Bounds along a uniform stretch of He₂H₃⁵⁺ (centred tetrahedron)

Two electrons move in the continuum around fixed nuclei: He(2), H(1), H(2) and H(3) form a regular tetrahedron, at a distance R from He(1) at its centre. In atomic units Ĥ = h₁ + h₂ + 1/r₁₂ + 15.5113…/R, with h = −∇²/2 − 2/r_He(1) − 2/r_He(2) − 1/r_H(1) − 1/r_H(2) − 1/r_H(3), and the last term of Ĥ is the Coulomb energy among the centres. A third electron is also added, with its own h and repulsions. The point group is C3v, with He(1) at (0, 0, 0.14)R, He(2) at (0, 0, −0.86)R and H(1) at (0.94, 0, 0.48)R and the others placed by symmetry. Enclose the lowest singlet, triplet, doublet and quartet at R = 1, 1.5 and 2.5, and the two-electron levels between those sizes.

Bounds are rounded outwards (lower ones down, upper ones up), with a²L rounded down and the tangents' coefficients up. Gaps come from the printed numbers.

Certified lower bounds on the lowest few levels of h are:

R | 1a₁ | 2a₁ | 1e | 3a₁
1 | −6.990 | −4.975 | −4.097 | −3.358
1.5 | −5.401 | −4.322 | −3.328 | −2.985
2.5 | −4.015 | −3.537 | −2.430 | −2.343

The electrons' repulsion is positive, so filling those levels gives a lower bound, called bare. Bazley's bound restores part of the repulsion, by the Cauchy–Schwarz inequality 1/r₁₂ ≥ (Q r₁₂ Q)⁻¹ on a set Q of orbital pairs. Correlated Gaussians give the upper bound. If that lies below Bazley's bound ρ on the next level of the same symmetry (or a later one, if several are treated together), their residual, weighted by the inverse kinetic energy, gives a third lower bound (Temple and Lehmann). The lowest singlet has no node and so is totally symmetric, while for other spins the lower bounds are taken over every symmetry and Gaussians are tried in the likeliest. The leading configurations' weights are uncertified. These first tables omit the Coulomb energy among the centres, and give in brackets the gap to the upper bound as a share of the trial function's mean electron repulsion W.

R | lowest singlet found | W | bare | Bazley | ρ | best enclosure
1 | ¹A₁ (1a₁)² 97% | 1.190 | −13.980 | −12.753 (5.2%) | −10.827 | [−12.691534, −12.691303] (0.019%)
1.5 | ¹A₁ (1a₁)² 93%, 1a₁ 2a₁ 3% | 0.928 | −10.802 | −9.815 (7.5%) | −7.762 (above two levels) | [−9.74554, −9.74542] (0.013%)
2.5 | ¹A₁ 1a₁ 2a₁ 61%, (1a₁)² 35% | 0.500 | −8.030 | −7.226 (5.0%) | −6.909 | [−7.20205, −7.20099] (0.21%)

R | lowest triplet found | W | bare | Bazley | ρ | best enclosure
1 | ³A₁ 1a₁ 2a₁ over 99% | 0.784 | −11.965 | −11.170 (1.8%) | −9.691 | [−11.156598, −11.156170] (0.055%)
1.5 | ³A₁ 1a₁ 2a₁ over 99% | 0.615 | −9.723 | −9.108 (3.6%) | −7.831 | [−9.085857, −9.085592] (0.043%)
2.5 | ³A₁ 1a₁ 2a₁ over 99% | 0.405 | −7.552 | −7.145 (2.0%) | −5.926 | [−7.1369588, −7.1368790] (0.020%)

R | lowest doublet found | W | bare | Bazley | ρ | best enclosure
1 | ²A₁ | 2.819 | −18.955 | −16.009 (3.9%) | −14.785 | [−16.009, −15.899] (3.9%)
1.5 | ²A₁ | 2.267 | −15.124 | −12.771 (5.9%) | −11.805 | [−12.6694, −12.6368] (1.4%)
2.5 | ²A₁ | 1.746 | −11.567 | −9.751 (6.5%) | −9.291 | [−9.751, −9.638] (6.5%)

R | lowest quartet found | W | bare | Bazley | ρ | best enclosure
1 | ⁴E | 2.117 | −16.062 | −13.863 (1.7%) | −12.656 | [−13.863, −13.8280] (1.7%)
1.5 | ⁴E | 1.659 | −13.051 | −11.345 (3.2%) | −10.509 | [−11.3204, −11.2920] (1.7%)
2.5 | ⁴E | 1.122 | −9.982 | −8.804 (2.1%) | −8.375 | [−8.804, −8.780] (2.1%)

R | triplet − singlet with Bazley's bounds | with the best
1 | [1.521303, 1.596830] | [1.534705, 1.535364]
1.5 | [0.63742, 0.729408] | [0.659563, 0.659948]
2.5 | [0.05599, 0.0891210] | [0.0640312, 0.0651710]

Scaling lengths by R turns R²Ĥ into a kinetic energy plus R times a fixed potential, so for the total energy R²E is concave. At each size a, adding the centres' unrounded energy gives totals L ≤ E ≤ U. Chords of a²L bound R²E from below, and the trial function, of kinetic energy T, gives the tangent a²T + a(U − T)R from above. U is raised by 0.0001, which covers the rounding of T for R ≥ a/2.

a | singlet [L, U] | T | a²L | tangent | halfway to the next size
1 | [2.8198, 2.8202] | 4.4540 | 2.8198 | 4.4540 − 1.6338R | E(1.25) ∈ [1.33, 1.55]
1.5 | [0.5953, 0.5956] | 3.4601 | 1.3394 | 7.7853 − 4.2967R | E(2) ∈ [−0.62, −0.20]
2.5 | [−0.9976, −0.9963] | 3.6132 | −6.2350 | 22.5825 − 11.5237R | —

a | triplet [L, U] | T | a²L | tangent | halfway to the next size
1 | [4.3547, 4.3553] | 5.5375 | 4.3547 | 5.5375 − 1.1822R | E(1.25) ∈ [2.29, 2.60]
1.5 | [1.2550, 1.2555] | 4.5355 | 2.8237 | 10.2049 − 4.9200R | E(2) ∈ [−0.38, 0.10]
2.5 | [−0.9325, −0.9322] | 4.0425 | −5.8282 | 25.2657 − 12.4367R | —